Exactly solvable pieces for the mixed-spin (1, 3/2) Heisenberg model on a modulated diamond lattice, J = (1, −1, 1/3, 1/2)

Spins 1 (A sites) and 3/2 (B, C and D sites) sit on an infinite diamond lattice with a periodic pattern of couplings. Its 3D cell has eight sites (A1 to A4, B, C1, C2, D), and B(0,0,1) is B shifted by (0,0,1) cells. Each cell's 16 bonds form four symmetry classes:
class 1, J₁ = 1: A1–B, A2–B, A3–B, A4–B(0,0,1) (making four-arm stars)
class 2, J₂ = −1: A1–C2(1,0,0), A2–C2, A3–C1(0,1,−1), A4–C1 (making three-site paths)
class 3, J₃ = 1/3: A1–D, A2–D(−1,1,0), A3–D(0,1,0), A4–D(−1,0,1) (making four-arm stars)
class 4, J₄ = 1/2: A1–C1, A2–C1(0,1,0), A3–C2(1,0,−1), A4–C2 (making three-site paths)
H = Σ J Sᵢ·Sⱼ counts each bond once, with ħ = 1. Bound the ground-state energy per site, e.

Decimal bounds are rounded outwards (lower ones down, upper ones up). Gaps and percentages come from the printed numbers.

Let cₖ be the mean of ⟨S·S⟩ over class k. The classes have 1/2, 1/2, 1/2 and 1/2 bonds per site, so e = (1/2)c₁ − (1/2)c₂ + (1/6)c₃ + (1/4)c₄. An operator inequality on a small piece, averaged over its symmetry copies, constrains c₁, c₂, c₃ and c₄ in any state. Minimizing e under such constraints gives a lower bound. A piece's sites are numbered as listed, and a sum of spins shares its letter with its quantum number.

Single bonds allow −5/2 ≤ c₁, c₂, c₃, c₄ ≤ 3/2 for spins 1 and 3/2, so e ≥ −73/24, with the optimum c = (−5/2, 3/2, −5/2, −5/2).

Stars.
(a) On the two-arm star {A1, B, C1}, K = S₂+S₃ and T = S₁+K give S₁·K = (1/2)T(T+1) − (1/2)K(K+1) − 1, with minimum −4 at (K, T) = (3, 2) (next −3 at (2, 1), then −2 at (1, 0)). Its bonds 1–2 (class 1) and 1–3 (class 4) give c₁ + c₄ ≥ −4, which the last optimum's −5 violates.
(b) On the three-arm star {A1, B, C1, D}, K = S₂+S₃+S₄ and T = S₁+K give S₁·K = (1/2)T(T+1) − (1/2)K(K+1) − 1, with minimum −11/2 at (K, T) = (9/2, 7/2) (next −9/2 at (7/2, 5/2), then −7/2 at (5/2, 3/2)). Its bonds 1–2 (class 1), 1–4 (class 3) and 1–3 (class 4) give c₁ + c₃ + c₄ ≥ −11/2, which the last optimum's −15/2 violates.
(c) On the four-arm star {B, A1, A2, A3, A4(0,0,−1)}, K = S₂+S₃+S₄+S₅ and T = S₁+K give S₁·K = (1/2)T(T+1) − (1/2)K(K+1) − 15/8, with minimum −15/2 at (K, T) = (4, 5/2) (next −6 at (3, 3/2), then −9/2 at (2, 1/2)). Its four bonds of class 1 give 4c₁ ≥ −15/2, which the last optimum's −10 violates.
By c₂ ≤ 3/2, (a), (b) and (c), e = (1/2)(−c₂) + (1/12)(c₁ + c₄) + (1/6)(c₁ + c₃ + c₄) + (1/16)(4c₁) ≥ −3/4 − 1/3 − 11/12 − 15/32 = −79/32, now at c = (−15/8, 3/2, −3/2, −17/8).

Trial states give upper bounds.
Put A4, B, C1 and D down and A1, A2, A3 and C2 up, reversing with each step along the third axis. Then 4 of 4, 0 of 4, 4 of 4 and 4 of 4 bonds are antiparallel, so c = (−3/2, 3/2, −3/2, −3/2) and e ≤ −17/8 = −2.125.
On each antiparallel bond, with i up and j down, now apply exp(−2iθ SˣᵢSʸⱼ), and write s = sin θ, u = cos θ. These gates commute, and a partner of spin S shortens a site's mean spin by u^(2S). Summing 2S over a site's partners gives m = 9 (A1, A2, A3, A4), 8 (B, D) and 4 (C1, C2). With g = uᵐ⁻¹, a gated bond's ⟨S·S⟩ is multiplied by gᵢgⱼ + s(gᵢ + gⱼ), and any other's by u^(2S) for each partner that its ends don't share:
  c₁ = −(3/2)u¹⁵ − (3/2)su⁷ − (3/2)su⁸
  c₂ = (3/2)u¹³
  c₃ = −(3/2)u¹⁵ − (3/2)su⁷ − (3/2)su⁸
  c₄ = −(3/2)u¹¹ − (3/2)su³ − (3/2)su⁸
At s = 0.09, c ≈ (−1.6731, 1.4228, −1.6731, −1.6984) and e ≤ −2.2514.

Each row keeps the pieces above it, except in the last column. Gaps run from the exact fractions above to the −2.2514 of the gated state, relative to its magnitude.
pieces added | inequalities kept for these pieces (the strongest for each left side) | e ≥ | gap | e ≥ from these and single bonds
single bonds | 8 | −3.0417 | 35% | −3.0417
stars | 17 | −2.4688 | 9.7% | −2.4688
Of the inequalities kept in all rows together, 14 aren't printed above, as no bound in the table needs them.

So −2.4688 ≤ e ≤ −2.2514. The gated state leaves slack 0.0772 in c₂ ≤ 3/2, 0.6285 in (a), 0.4554 in (b) and 0.8076 in (c). Multiplied by 1/2, 1/12, 1/6 and 1/16, that is 18%, 24%, 35% and 23% of the gap of 0.2174. With e ≤ −2.2514, the inequalities above force −1.875 ≤ c₁ ≤ −1.129; c₂ ≥ 1.065; c₃ ≤ −0.195; c₄ ≤ −0.588.

Varying J₃ alone also uses:
  4c₃ ≥ −15/2, from equal weights on the four-arm star {D, A1, A3(0,−1,0), A2(1,−1,0), A4(1,0,−1)}
The bound is then a broken line:
J₃ | optimal c | e ≥
0 to 1/2 | (−15/8, 3/2, −3/2, −17/8) | −71/32 − (3/4)J₃
1/2 to 2 | (−15/8, 3/2, −15/8, −7/4) | −17/8 − (15/16)J₃